Moment bounds for a triangle of two-orbital ions with four electrons

The cluster has six orbitals and four electrons, with model parameters in eV:
- ions A, B and C: orbitals a and b at ε = 0, with a raised by 1; U = 2.5, J = 0.5
Each atom has Σ εᵢnᵢ + U Σ nᵢ↑nᵢ↓, plus Kanamori's (U − 5J/2)nᵢnⱼ − 2J Sᵢ·Sⱼ + J(c†ᵢ↑c†ᵢ↓cⱼ↓cⱼ↑ + h.c.) for each pair of its orbitals. The hopping −t Σσ (c†ᵢσ cⱼσ + h.c.) has t = 0.2 for A(a)–B(a), B(a)–C(a) and A(a)–C(a); t = 0.1 for A(b)–B(b), B(b)–C(b) and A(b)–C(b).

E(S) is this finite model's lowest energy with total spin S, measured from 2 eV, the rounded minimum without hopping. Do high-degree operators on single atoms or bilinears between atoms give the better lower bound?

Bounds are rounded outwards (lower ones down, upper ones up, after a tiny safety margin that can shift even round values). Gaps and percentages come from the printed numbers.

Writing n(s) for n electrons with spin s, the interacting atoms have these lowest energies at and near their fillings:
- A, B and C: 0(0) at 0; 1(1/2) at 0; 2(0) at 2.382; 2(1) at 2; 3(1/2) at 6

Without hopping, a lowest state has 1(1/2) on A, 1(1/2) on B and 2(1) on C, at 2. With it, numerical eigenvectors give E(0) ≤ −0.2115, E(1) ≤ −0.3598 and E(2) ≤ −0.3999. For certified lower bounds we minimize ⟨H⟩ over symmetric moments that make ⟨X†Y⟩ positive semidefinite for X and Y in one list for the whole cluster, in a state annihilated by Σnᵢ − 4, by the total Sᶻ − S and S⁺, and by operators that lead to an impossible sector. The list always has 1, c, c† and the bilinears within each atom.

One route adds the bilinears between atoms, which gives the D, Q and G conditions. The other makes each interacting atom's density matrix positive, and adds the spin-½ parts of its cubic operators c†cc and quintic ones c†c†ccc, with adjoints, in which just one orbital, a hopping one, appears an odd number of times. For example, with A's orbitals numbered in order, the commutator of c₁↑ with that atom's energy is c₁↑ + 2.5n₁↓c₁↑ + n₂↑c₁↑ + 1.5n₂↓c₁↑ − 0.5S⁻₂c₁↓ + 0.5c†₁↓c₂↓c₂↑. Spin dressing adds Sᶻc↑ + S⁻c↓, with an ion's spin and another atom's hopping electron.

constraints | moments for each S | seconds | E(0) ≥ | E(1) ≥ | E(2) ≥ | gap/|E(1)|
atomic density matrices | 27, 51, 51 | 0.2 | −0.701 | −0.701 | −0.4001 | 95%
those + cubic | 55, 107, 107 | 0.4 | −0.466 | −0.4474 | −0.4001 | 24%
those + cubic + quintic | 115, 227, 227 | 1.0 | −0.450 | −0.4383 | −0.4001 | 22%
DQG | 50, 108, 108 | 0.4 | −0.337 | −0.3780 | −0.4001 | 5.1%
DQG + atomic density matrices | 53, 113, 113 | 0.5 | −0.2271 | −0.3666 | −0.4001 | 1.9%
both routes | 133, 273, 273 | 1.5 | −0.2254 | −0.3643 | −0.4001 | 1.3%
both + spin dressing | 165, 343, 343 | 2.7 | −0.2236 | −0.3621 | −0.4001 | 0.64%

For the triplet, which hopping takes down to −0.360 eV, the atomic route leaves 4.3 times the gap that DQG does. The trial states put the triplet 40.1 meV above the quintet, and the table proves at least 37.8 meV. These are some uncertified optimal moments for S = 1, each rounded on its own, where a hop is Σσ (c†c + h.c.).

mean of | first row | with cubic | DQG | last row | trial state, symmetrized
electrons in A(a) | 0.333 | 0.330 | 0.322 | 0.334 | 0.333
electrons in A(b) | 1.000 | 1.004 | 1.011 | 1.000 | 1.000
spin squared on A | 1.167 | 1.141 | 1.098 | 1.141 | 1.143
hop A(a)–B(a) | 0.667 | 0.659 | 0.514 | 0.599 | 0.599
hop A(b)–B(b) | 1.000 | 0.303 | 0.247 | 0.181 | 0.165
spin product of A and B | −0.250 | −0.237 | −0.215 | −0.237 | −0.238

Scaling every hopping changes the comparison as follows, leaving out S = 2 (within 1 meV throughout).

S | factor | E(S) ≤ | with cubic | gap | DQG | gap
0 | 0.25 | −0.0323 | −0.1045 | 224% | −0.206 | 538%
0 | 0.5 | −0.0791 | −0.218 | 176% | −0.237 | 200%
0 | 2 | −0.5907 | −1.031 | 75% | −0.728 | 23%
0 | 4 | −2.3056 | −2.611 | 13% | −2.3990 | 4.1%
1 | 0.25 | −0.0793 | −0.1033 | 30% | −0.200 | 152%
1 | 0.5 | −0.1664 | −0.2128 | 28% | −0.2369 | 42%
1 | 2 | −0.8052 | −0.978 | 21% | −0.8234 | 2.3%
1 | 4 | −1.8556 | −2.259 | 22% | −1.8832 | 1.5%